Effective mass along ∇x from the ground state's density, in a body-centred cubic lattice with space group Im3̄m

In the infinite continuum, H = −∇² + (∇²√ρ)/√ρ has ground state √ρ, where

ρ = 1 + 0.15 C₁ + 0.15 C₂ + 0.5 C₃
C₁ = cos(x + y) + cos(x − y) + cyclic
C₂ = cos 2x + cos 2y + cos 2z
C₃ = cos 2x cos y cos z + cyclic

For small k along ∇x the lowest band is φ|k|². Bound φ = m/m*, which is also a mean-field condensate's superfluid fraction at this density. “+ cyclic” adds the two images, under x → y → z → x, of all the terms before it in its sum.

Bounds are rounded outwards (lower ones down, upper ones up). Percentages come from the printed numbers.

For periodic u, the state √ρ exp(iκ(x + u)) has energy κ²J, where J = ⟨ρ|∇(x + u)|²⟩ is a mean over the cell. The best u is exact to order κ², so φ = min J. Subdivision and a term-by-term estimate prove 0.45 ≤ ρ ≤ 3.85, so φ ≥ 0.45. By Cauchy–Schwarz, any conserved current also gives a lower bound. A uniform one gives φ ≥ 1/⟨1/ρ⟩ ≥ 0.88, and straight streamlines (Leggett) the mean of each line's harmonic mean, φ ≥ 0.90. At fixed x, ρ averages to 1 + 0.15 cos 2x, so the best u(x) gives the harmonic mean of that, φ ≤ 0.989.

Any u has a residual r = ∇·ρ∇(x + u), and correcting it would lower J by exactly ⟨r (−∇·ρ∇)⁻¹ r⟩. Replacing ρ there by its extremes puts the minimum between J − R/0.45 and J − R/3.85, where R = ⟨r (−∇²)⁻¹ r⟩. These 21 waves are needed, with −∇²f = tf:

wave | t | mean square
f₁ = sin x cos y + sin x cos z | 2 | 1/2
f₂ = sin 2x | 4 | 1/2
f₃ = sin 2x cos y cos z | 6 | 1/8
f₄ = sin x cos 2y cos z + sin x cos y cos 2z | 6 | 1/4
f₅ = sin 2x cos 2y + sin 2x cos 2z | 8 | 1/2
f₆ = sin 3x cos y + sin 3x cos z | 10 | 1/2
f₇ = sin x cos 3y + sin x cos 3z | 10 | 1/2
f₈ = sin 2x cos 2y cos 2z | 12 | 1/8
f₉ = sin 3x cos 2y cos z + sin 3x cos y cos 2z | 14 | 1/4
f₁₀ = sin 2x cos 3y cos z + sin 2x cos y cos 3z | 14 | 1/4
f₁₁ = sin x cos 3y cos 2z + sin x cos 2y cos 3z | 14 | 1/4
f₁₂ = sin 4x | 16 | 1/2
f₁₃ = sin 4x cos y cos z | 18 | 1/8
f₁₄ = sin 3x cos 3y + sin 3x cos 3z | 18 | 1/2
f₁₅ = sin x cos 4y cos z + sin x cos y cos 4z | 18 | 1/4
f₁₆ = sin 4x cos 2y + sin 4x cos 2z | 20 | 1/2
f₁₇ = sin 2x cos 4y + sin 2x cos 4z | 20 | 1/2
f₁₈ = sin 3x cos 3y cos 2z + sin 3x cos 2y cos 3z | 22 | 1/4
f₁₉ = sin 2x cos 3y cos 3z | 22 | 1/8
f₂₀ = sin 4x cos 2y cos 2z | 24 | 1/8
f₂₁ = sin 2x cos 4y cos 2z + sin 2x cos 2y cos 4z | 24 | 1/4

∇x·∇C₁ = −2 f₁, ∇x·∇C₂ = −2 f₂ and ∇x·∇C₃ = −2 f₃ − f₄. So u = 0 has r = −0.3 f₁ − 0.3 f₂ − f₃ − 0.5 f₄ and R = 0.3²×(1/2)/2 + 0.3²×(1/2)/4 + 1²×(1/8)/6 + 0.5²×(1/4)/6 ≈ 0.06500, giving 0.855 ≤ φ ≤ 0.984, which gains nothing from below. Next vary u in f₁, f₂, f₃ and f₄.

−∇·(C₁∇f₁) = f₁ + 2 f₂ + 6 f₃ + 3 f₄ + 2 f₅
−∇·(C₂∇f₁) = 2 f₄ + 2 f₆ + 2 f₇
−∇·(C₃∇f₁) = (1/4) f₁ + (1/2) f₃ − (1/4) f₄ + (1/2) f₅ + (3/4) f₆ + 2 f₈ + (5/4) f₉ + (5/4) f₁₀
−∇·(C₁∇f₂) = 2 f₁ + 8 f₃ + 6 f₆
−∇·(C₂∇f₂) = 4 f₅ + 4 f₁₂
−∇·(C₃∇f₂) = f₄ + 3 f₉ + 4 f₁₃
−∇·(C₁∇f₃) = (3/2) f₁ + 2 f₂ + (5/2) f₄ + 3 f₅ + (7/2) f₆ + 4 f₈ + (9/2) f₉
−∇·(C₂∇f₃) = 4 f₃ + 4 f₁₀ + 5 f₁₃
−∇·(C₃∇f₃) = (1/8) f₁ + (3/8) f₄ + (5/8) f₆ + (5/8) f₇ + (7/8) f₉ + (7/8) f₁₁ + f₁₂ + (9/8) f₁₄ + (5/4) f₁₆ + (11/8) f₁₈ + (3/2) f₂₀
−∇·(C₁∇f₄) = (3/2) f₁ + 5 f₃ + (5/2) f₄ + 3 f₅ + (7/2) f₇ + 8 f₈ + (9/2) f₁₀ + (9/2) f₁₁
−∇·(C₂∇f₄) = f₁ + 4 f₉ + 4 f₁₁ + 5 f₁₅
−∇·(C₃∇f₄) = −(1/8) f₁ + (1/2) f₂ + (3/4) f₃ − (3/8) f₄ + (1/2) f₅ + (5/8) f₆ − (5/8) f₇ + (7/8) f₉ + (7/4) f₁₀ − (7/8) f₁₁ + (9/8) f₁₄ + (5/4) f₁₇ + (11/8) f₁₈ + (11/4) f₁₉ + (3/2) f₂₁

With coefficients c₁, c₂, c₃ and c₄, J = 1 + 0.3 c₁ + 0.3 c₂ + 0.25 c₃ + 0.25 c₄ + 1.1375 c₁² + 0.3 c₁c₂ + 0.2875 c₁c₃ + 0.3125 c₁c₄ + 2 c₂² + 0.3 c₂c₃ + 0.25 c₂c₄ + 0.825 c₃² + 0.28125 c₃c₄ + 1.546875 c₄². Near its minimum, u = −0.1 f₁ − 0.06 f₂ − 0.11 f₃ − 0.06 f₄ has J ≈ 0.9552 and
r = −0.004125 f₁ + 0.018 f₂ − 0.0195 f₃ + 0.025625 f₄ + 0.1825 f₅ + 0.232375 f₆ + 0.077125 f₇ + 0.238 f₈ + 0.337125 f₉ + 0.2215 f₁₀ + 0.098375 f₁₁ + 0.091 f₁₂ + 0.2025 f₁₃ + 0.095625 f₁₄ + 0.045 f₁₅ + 0.06875 f₁₆ + 0.0375 f₁₇ + 0.116875 f₁₈ + 0.0825 f₁₉ + 0.0825 f₂₀ + 0.045 f₂₁.
Then R ≈ 0.0101 (its largest parts being 27% from f₆, 21% from f₅ and 20% from f₉), so 0.932 ≤ φ ≤ 0.953. The best u has the symmetry of ∇x·∇ρ, and all such waves up to a cutoff give:

symmetrized waves in u | J ≤ | φ ≥ | φ ≤ | width/(1 − φ) | time
4 with t ≤ 6 | 0.956 | 0.933 | 0.953 | 39% | 0.9 ms
11 with t ≤ 14 | 0.9492 | 0.9476 | 0.9490 | 2.7% | 0.8 ms
26 with t ≤ 26 | 0.94859 | 0.94838 | 0.94857 | 0.37% | 1 ms
59 with t ≤ 50 | 0.948500 | 0.948479 | 0.948498 | 0.037% | 6 ms
137 with t ≤ 90 | 0.94849099 | 0.94849007 | 0.94849088 | 0.0016% | 7 ms

So 1.05430639 ≤ m*/m ≤ 1.05430730. Second order in ρ − 1 gives 1 − 0.06500, which is provably too low, by about 26% of 1 − φ.

Changing the modulation gives:

ρ | second order | certified φ
1 + 0.075 C₁ + 0.075 C₂ + 0.25 C₃ | 0.9838 | [0.9860, 0.9861]
1 + 0.15 C₂ + 0.5 C₃ | 0.9575 | [0.9582, 0.9583]
1 + 0.15 C₁ + 0.5 C₃ | 0.9463 | [0.9522, 0.9523]
1 + 0.15 C₁ + 0.15 C₂ | 0.9663 | [0.9688, 0.9689]